Testing 13 moments of four fermion modes

The c are fermion operators, and n = c†c. Does any state have these means?
  (a) ⟨n₁⟩ = 0.9, ⟨n₂⟩ = 0.4, ⟨n₃⟩ = 0.5, ⟨n₄⟩ = 0.2, ⟨n₁n₂⟩ = 0.4, ⟨n₁n₃⟩ = 0.4, ⟨n₁n₄⟩ = 0.1, ⟨c†₁c₃⟩ = −0.1, ⟨c†₁c₄⟩ = −0.2, ⟨c†₃c₄⟩ = −0.2, ⟨n₁c†₃c₄⟩ = −0.2, ⟨n₂c†₁c₃⟩ = 0.1, ⟨n₂c†₁c₄⟩ = 0
  (b) ⟨n₁⟩ = 0.36, ⟨n₂⟩ = 0.66, ⟨n₃⟩ = 0.34, ⟨n₄⟩ = 0.64, ⟨n₁n₂⟩ = 0.02, ⟨n₁n₃⟩ = 0.02, ⟨n₁n₄⟩ = 0.32, ⟨c†₁c₃⟩ = −0.08, ⟨c†₁c₄⟩ = −0.08, ⟨c†₃c₄⟩ = 0.4, ⟨n₁c†₃c₄⟩ = 0.08, ⟨n₂c†₁c₃⟩ = −0.08, ⟨n₂c†₁c₄⟩ = −0.08
  (c) ⟨n₁⟩ = 0.64, ⟨n₂⟩ = 0.96, ⟨n₃⟩ = 0.2, ⟨n₄⟩ = 0.4, ⟨n₁n₂⟩ = 0.14, ⟨n₁n₃⟩ = 0, ⟨n₁n₄⟩ = 0, ⟨c†₁c₃⟩ = 0.32, ⟨c†₁c₄⟩ = −0.42, ⟨c†₃c₄⟩ = −0.16, ⟨n₁c†₃c₄⟩ = 0, ⟨n₂c†₁c₃⟩ = 0.22, ⟨n₂c†₁c₄⟩ = −0.32
  (d) ⟨n₁⟩ = 0.3, ⟨n₂⟩ = 0.5, ⟨n₃⟩ = 0.85, ⟨n₄⟩ = 0.55, ⟨n₁n₂⟩ = 0.05, ⟨n₁n₃⟩ = 0.2, ⟨n₁n₄⟩ = 0.05, ⟨c†₁c₃⟩ = −0.25, ⟨c†₁c₄⟩ = −0.35, ⟨c†₃c₄⟩ = 0.1, ⟨n₁c†₃c₄⟩ = 0.1, ⟨n₂c†₁c₃⟩ = −0.1, ⟨n₂c†₁c₄⟩ = −0.05

(a) For A = x₁·n₁ + x₂·c†₁c₃ + x₃·c†₁c₄ + x₄·n₂ with real x, every state has ⟨A†A⟩ = xᵀMx ≥ 0 (the G condition). Here Mᵢⱼ is the real part of ⟨Oᵢ†Oⱼ⟩, for the operators O in A. The given means are real, so the adjoint of each operator has the same mean:
  M₁₁ = ⟨n₁⟩; M₁₂ = ⟨c†₁c₃⟩; M₁₃ = ⟨c†₁c₄⟩; M₁₄ = ⟨n₁n₂⟩
  M₂₂ = ⟨n₃⟩ − ⟨n₁n₃⟩; M₂₃ = ⟨c†₃c₄⟩ − ⟨n₁c†₃c₄⟩; M₂₄ = ⟨n₂c†₁c₃⟩
  M₃₃ = ⟨n₄⟩ − ⟨n₁n₄⟩; M₃₄ = ⟨n₂c†₁c₄⟩
  M₄₄ = ⟨n₂⟩
With the given numbers, M = [[0.9, −0.1, −0.2, 0.4], [−0.1, 0.1, 0, 0.1], [−0.2, 0, 0.1, 0], [0.4, 0.1, 0, 0.4]]. No principal 2 × 2 minor is negative. Completing squares,
  10xᵀMx = (−2x₁ + x₃)² + (−x₁ + x₂ + x₄)² + (1/3)(5x₁ + 3x₄)² − (13/3)x₁².

The squared forms are independent, so a negative coefficient makes xᵀMx negative for some x, and no state has these means. For example, A = n₁ − n₂ + c†₁c₃ + c†₁c₄ demands ⟨n₁⟩ + ⟨n₂⟩ + ⟨n₃⟩ + ⟨n₄⟩ + 2⟨c†₁c₃⟩ + 2⟨c†₁c₄⟩ + 2⟨c†₃c₄⟩ − 2⟨n₁n₂⟩ − ⟨n₁n₃⟩ − ⟨n₁n₄⟩ − 2⟨n₁c†₃c₄⟩ − 2⟨n₂c†₁c₃⟩ − 2⟨n₂c†₁c₄⟩ ≥ 0, but 0.9 + 0.4 + 0.5 + 0.2 + 2·(−0.1) + 2·(−0.2) + 2·(−0.2) − 2·0.4 − 0.4 − 0.1 − 2·(−0.2) − 2·0.1 = −0.1.

(b) With the given numbers, M = [[0.36, −0.08, −0.08, 0.02], [−0.08, 0.32, 0.32, −0.08], [−0.08, 0.32, 0.32, −0.08], [0.02, −0.08, −0.08, 0.66]]. Completing squares,
  50xᵀMx = (−x₁ + 4x₂ + 4x₃ − x₄)² + 17x₁² + 32x₄².

No square has a negative coefficient, which proves nothing by itself. But the means are those of |1100⟩ + |1010⟩ + 4|1001⟩ + 4|0110⟩ + 4|0101⟩ (created in the order of the modes), of squared norm 50.

(c) With the given numbers, M = [[0.64, 0.32, −0.42, 0.14], [0.32, 0.2, −0.16, 0.22], [−0.42, −0.16, 0.4, −0.32], [0.14, 0.22, −0.32, 0.96]]. Completing squares,
  50xᵀMx = (1/10)(16x₁ + 10x₂ − 8x₃ + 11x₄)² + (1/160)(32x₁ − 41x₃ − 53x₄)² + (1/3168)(99x₃ − 665x₄)² − (24007/198)x₄².

No state has these means: A = 2n₁ + n₂ − 2c†₁c₃ + 2c†₁c₄ demands 4⟨n₁⟩ + ⟨n₂⟩ + 4⟨n₃⟩ + 4⟨n₄⟩ − 8⟨c†₁c₃⟩ + 8⟨c†₁c₄⟩ − 8⟨c†₃c₄⟩ + 4⟨n₁n₂⟩ − 4⟨n₁n₃⟩ − 4⟨n₁n₄⟩ + 8⟨n₁c†₃c₄⟩ − 4⟨n₂c†₁c₃⟩ + 4⟨n₂c†₁c₄⟩ ≥ 0, but 4·0.64 + 0.96 + 4·0.2 + 4·0.4 − 8·0.32 + 8·(−0.42) − 8·(−0.16) + 4·0.14 − 4·0.22 + 4·(−0.32) = −0.32.

(d) With the given numbers, M = [[0.3, −0.25, −0.35, 0.05], [−0.25, 0.65, 0, −0.1], [−0.35, 0, 0.5, −0.05], [0.05, −0.1, −0.05, 0.5]]. Completing squares,
  20xᵀMx = (1/10)(−7x₁ + 10x₃ − x₄)² + (1/110)(11x₁ − 50x₂ + 3x₄)² + (1/1188)(−7x₂ + 108x₄)² − (1055/108)x₂².

No state has these means: A = 2n₁ + c†₁c₃ + c†₁c₄ demands 4⟨n₁⟩ + ⟨n₃⟩ + ⟨n₄⟩ + 4⟨c†₁c₃⟩ + 4⟨c†₁c₄⟩ + 2⟨c†₃c₄⟩ − ⟨n₁n₃⟩ − ⟨n₁n₄⟩ − 2⟨n₁c†₃c₄⟩ ≥ 0, but 4·0.3 + 0.85 + 0.55 + 4·(−0.25) + 4·(−0.35) + 2·0.1 − 0.2 − 0.05 − 2·0.1 = −0.05.